Building Bazley's bound for ¹A′, ³A′ and ³A″ in LiHeH⁴⁺ (isosceles triangle with apex angle 150°, R = 1.25 bohr)

Two electrons move in the continuum around fixed nuclei: He and H are each a distance R from Li, at an angle of 150°, where R = 1.25. In atomic units Ĥ = h₁ + h₂ + 1/r₁₂, with h = −∇²/2 − 2/r_He − 3/r_Li − 1/r_H. Energies omit the nuclear repulsion, 3/1.25 + 6/1.25 + 2/2.415 ≈ 8.028. The point group is Cs, with He at (1.02, 0, 0), Li at (−0.22, −0.13, 0) and H at (−1.37, 0.38, 0). In each of the sectors ¹A′ (totally symmetric), ³A′ and ³A″ (transforming like z), the levels are E₀ ≤ E₁ ≤ …, with each multiplet counted once. Which configurations carry the lower bound on E₀?

Bounds are rounded outwards (lower ones down, upper ones up). Gaps and percentages come from the printed numbers.

The states of h below −1.4 are counted by the eigenvalues above 1 of its Birman–Schwinger kernel. Expanding that in 1518 Sturmians, with a bound on the rest, shows that eigenvalue number 15 is at most 0.966, so there are only 14: 10×a′ + 4×a″. Gaussian orbitals |i⟩ approximate those, and 5×a′ + 2×a″ more, marked °, allow for correlation. Bounds on their residuals prove h ≥ Σ eᵢ|i⟩⟨i| − 1.4(1 − P), where P projects on all 21. These are the main ones used below, with their radius about the centre of charge, their mean inverse distance from each kind of centre (which shows where they sit) and their e:

orbital | √⟨r²⟩ | ⟨1/r_He⟩ | ⟨1/r_Li⟩ | ⟨1/r_H⟩ | e
1a′ | 0.625 | 0.88 | 2.94 | 0.78 | −6.946
2a′ | 1.17 | 2.08 | 1.02 | 0.51 | −4.524
3a′ | 1.47 | 0.59 | 0.99 | 1.21 | −3.200
1a″ | 1.37 | 0.72 | 0.94 | 0.59 | −2.982
4a′ | 1.5 | 0.66 | 0.94 | 0.74 | −2.869
5a′ | 1.8 | 0.75 | 0.72 | 0.59 | −2.234
6a′ | 2.0 | 0.67 | 0.64 | 0.57 | −1.995
2a″ | 2.0 | 0.63 | 0.60 | 0.55 | −1.938
7a′ | 2.4 | 0.69 | 0.55 | 0.39 | −1.884
4a″ | 2.9 | 0.41 | 0.50 | 0.39 | −1.541
10a′ | 3.2 | 0.35 | 0.50 | 0.46 | −1.462
11a′° | 1.5 | 1.32 | 1.42 | 0.92 | −1.043
6a″° | 2.0 | 0.66 | 1.35 | 0.58 | −0.396
15a′° | 1.9 | 0.60 | 2.42 | 0.77 | −0.165

Without repulsion a configuration has its bare energy, the sum of its e. A state with an electron outside P is only known to lie above −6.946 − 1.4 = −8.346, a ceiling on every bound from these orbitals. Bazley's projection restores part of the repulsion: by Cauchy–Schwarz, 1/r₁₂ is at least the operator that is (Q r₁₂ Q)⁻¹ on a set Q of configurations and 0 elsewhere, so that replacement lowers every level. A bound is set either by an eigenvalue of the matrix inside Q or by something left outside. Q starts from the lowest configuration. Each later step adds the lowest one outside if that holds the bound down, and otherwise the one that gains most at that step. The first few give a certificate: with their bare energies D on a diagonal and a rounded matrix M ≥ Q r₁₂ Q, completing squares in D + M⁻¹ − x leaves as many negative ones as there are eigenvalues below x. That is done with the exact M⁻¹ and shown rounded, without terms under 0.0005, and rounding M and x can leave it a little below the table's row for the same configurations. The conclusions use each table's last row, and not these short certificates.

¹A′ has 15·16/2 (a′⊗a′) + 6·7/2 (a″⊗a″) = 141 configurations. From above, 256 correlated Gaussians give −12.2250, which leaves 1.6670 to recover from bare (1a′)².

added to Q | its bare energy | bound set by | E₀ ≥ | recovered
(1a′)² | −6.946 − 6.946 = −13.892 | Q's matrix | −12.560 | 79.9%
1a′ 3a′ | −6.946 − 3.200 = −10.146 | Q's matrix | −12.537 | 81.3%
1a′ 2a′ | −6.946 − 4.524 = −11.470 | Q's matrix | −12.516 | 82.5%
1a′ 15a′° | −6.946 − 0.165 = −7.111 | Q's matrix | −12.497 | 83.7%
1a′ 4a′ | −6.946 − 2.869 = −9.815 | Q's matrix | −12.477 | 84.9%
1a′ 10a′ | −6.946 − 1.462 = −8.408 | Q's matrix | −12.458 | 86.0%
1a′ 5a′ | −6.946 − 2.234 = −9.180 | Q's matrix | −12.449 | 86.6%
all 141 |  | Q's matrix | −12.358 | 92.0%

For the first three, with x = −12.518:

rows of M | rows of M⁻¹, to four decimals | diagonal of D + M⁻¹ − x
0.751  −0.151  −0.161 | 1.3991  0.1468  0.1771 | 0.0251
−0.151  1.387  0.043 | 0.1468  0.7372  −0.0065 | 3.1092
−0.161  0.043  1.236 | 0.1771  −0.0065  0.8324 | 1.8804

The quadratic form is about 3.109(v₂ + 0.047v₁ − 0.002v₃)² + 1.880(v₃ + 0.094v₁)² + 0.0014v₁². Outside Q nothing is below 1a′ 4a′ at −9.815, so E₀ ≥ −12.518, against the table's −12.516.

³A′ has 15·14/2 (a′⊗a′) + 6·5/2 (a″⊗a″) = 120 configurations. From above, 256 correlated Gaussians give −10.6809, which leaves 0.7891 to recover from bare 1a′ 2a′.

added to Q | its bare energy | bound set by | E₀ ≥ | recovered
1a′ 2a′ | −6.946 − 4.524 = −11.470 | Q's matrix | −10.763 | 89.6%
1a′ 7a′ | −6.946 − 1.884 = −8.830 | Q's matrix | −10.754 | 90.7%
2a′ 3a′ | −4.524 − 3.200 = −7.724 | Q's matrix | −10.748 | 91.5%
1a′ 11a′° | −6.946 − 1.043 = −7.989 | Q's matrix | −10.743 | 92.1%
2a′ 11a′° | −4.524 − 1.043 = −5.567 | Q's matrix | −10.738 | 92.8%
2a′ 4a′ | −4.524 − 2.869 = −7.393 | Q's matrix | −10.733 | 93.4%
1a′ 6a′ | −6.946 − 1.995 = −8.941 | Q's matrix | −10.729 | 93.9%
all 120 |  | Q's matrix | −10.708 | 96.6%

For the first three, with x = −10.749:

rows of M | rows of M⁻¹, to four decimals | diagonal of D + M⁻¹ − x
1.414  −0.227  −0.172 | 0.7254  0.0677  0.0598 | 0.0044
−0.227  2.409  0.028 | 0.0677  0.4215  −0.0001 | 2.3405
−0.172  0.028  2.053 | 0.0598  −0.0001  0.4921 | 3.5171

The quadratic form is about 3.517(v₃ + 0.017v₁)² + 2.340(v₂ + 0.029v₁)² + 0.0014v₁². Outside Q nothing is below 1a′ 3a′ at −10.146, so E₀ ≥ −10.749, against the table's −10.748.

³A″ has 15·6 (a′⊗a″) = 90 configurations. From above, 256 correlated Gaussians give −9.1509, which leaves 0.7771 to recover from bare 1a′ 1a″.

added to Q | its bare energy | bound set by | E₀ ≥ | recovered
1a′ 1a″ | −6.946 − 2.982 = −9.928 | Q's matrix | −9.237 | 88.9%
1a′ 4a″ | −6.946 − 1.541 = −8.487 | Q's matrix | −9.221 | 91.0%
1a′ 6a″° | −6.946 − 0.396 = −7.342 | Q's matrix | −9.206 | 92.9%
1a″ 5a′ | −2.982 − 2.234 = −5.216 | Q's matrix | −9.203 | 93.3%
2a′ 2a″ | −4.524 − 1.938 = −6.462 | Q's matrix | −9.200 | 93.7%
3a′ 1a″ | −3.200 − 2.982 = −6.182 | Q's matrix | −9.198 | 93.9%
1a″ 4a′ | −2.982 − 2.869 = −5.851 | Q's matrix | −9.196 | 94.2%
all 90 |  | Q's matrix | −9.173 | 97.2%

For the first three, with x = −9.207:

rows of M | rows of M⁻¹, to four decimals | diagonal of D + M⁻¹ − x
1.448  −0.368  −0.189 | 0.7441  0.1370  0.1435 | 0.0231
−0.368  2.746  −0.713 | 0.1370  0.4351  0.2023 | 1.1551
−0.189  −0.713  1.661 | 0.1435  0.2023  0.7052 | 2.5702

The quadratic form is about 2.570(v₃ + 0.056v₁ + 0.079v₂)² + 1.139(v₂ + 0.110v₁)² + 0.0013v₁². Outside Q nothing is below 1a′ 2a″ at −8.884, so E₀ ≥ −9.207, against the table's −9.206.

Taking out of the full Q every configuration with an orbital of one symmetry lowers the bounds by:

orbitals | ¹A′ | ³A′ | ³A″
a′ | 1.534 (to bare (1a′)²) | 0.762 (to bare 1a′ 2a′) | 0.755 (to bare 1a′ 1a″)
a″ | 0.018 | 0.002 | 0.755 (to bare 1a′ 1a″)

The full bounds took 13 s. In the vector that attains each (uncertified), the slack comes from the projected repulsion and from replacing h by e. Those two parts reach from the unrounded bound up to that vector's own true energy, and so need not add up to the gap to the Gaussians' upper bound. That gap is also given relative to the ionization energy (the ion's ground energy, from a separate trial function, less this level's upper bound: −6.942 + 12.225 = 5.283 for ¹A′, −6.942 + 10.680 = 3.738 for ³A′, −6.942 + 9.150 = 2.208 for ³A″).

sector | leading weights | true − projected repulsion | ⟨h₁ + h₂⟩ − bare | gap
¹A′ | (1a′)² 0.974, 1a′ 2a′ 0.014, 1a′ 3a′ 0.0042 | 1.5846 − 1.4428 = 0.1418 | 0.0118 | 0.1330 (2.5%)
³A′ | 1a′ 2a′ 0.995, 1a′ 7a′ 0.0012 | 0.7693 − 0.7488 = 0.0205 | 0.0091 | 0.0271 (0.72%)
³A″ | 1a′ 1a″ 0.979, 1a′ 4a″ 0.014, 1a′ 6a″° 0.0026 | 0.7370 − 0.7198 = 0.0172 | 0.0088 | 0.0221 (1.0%)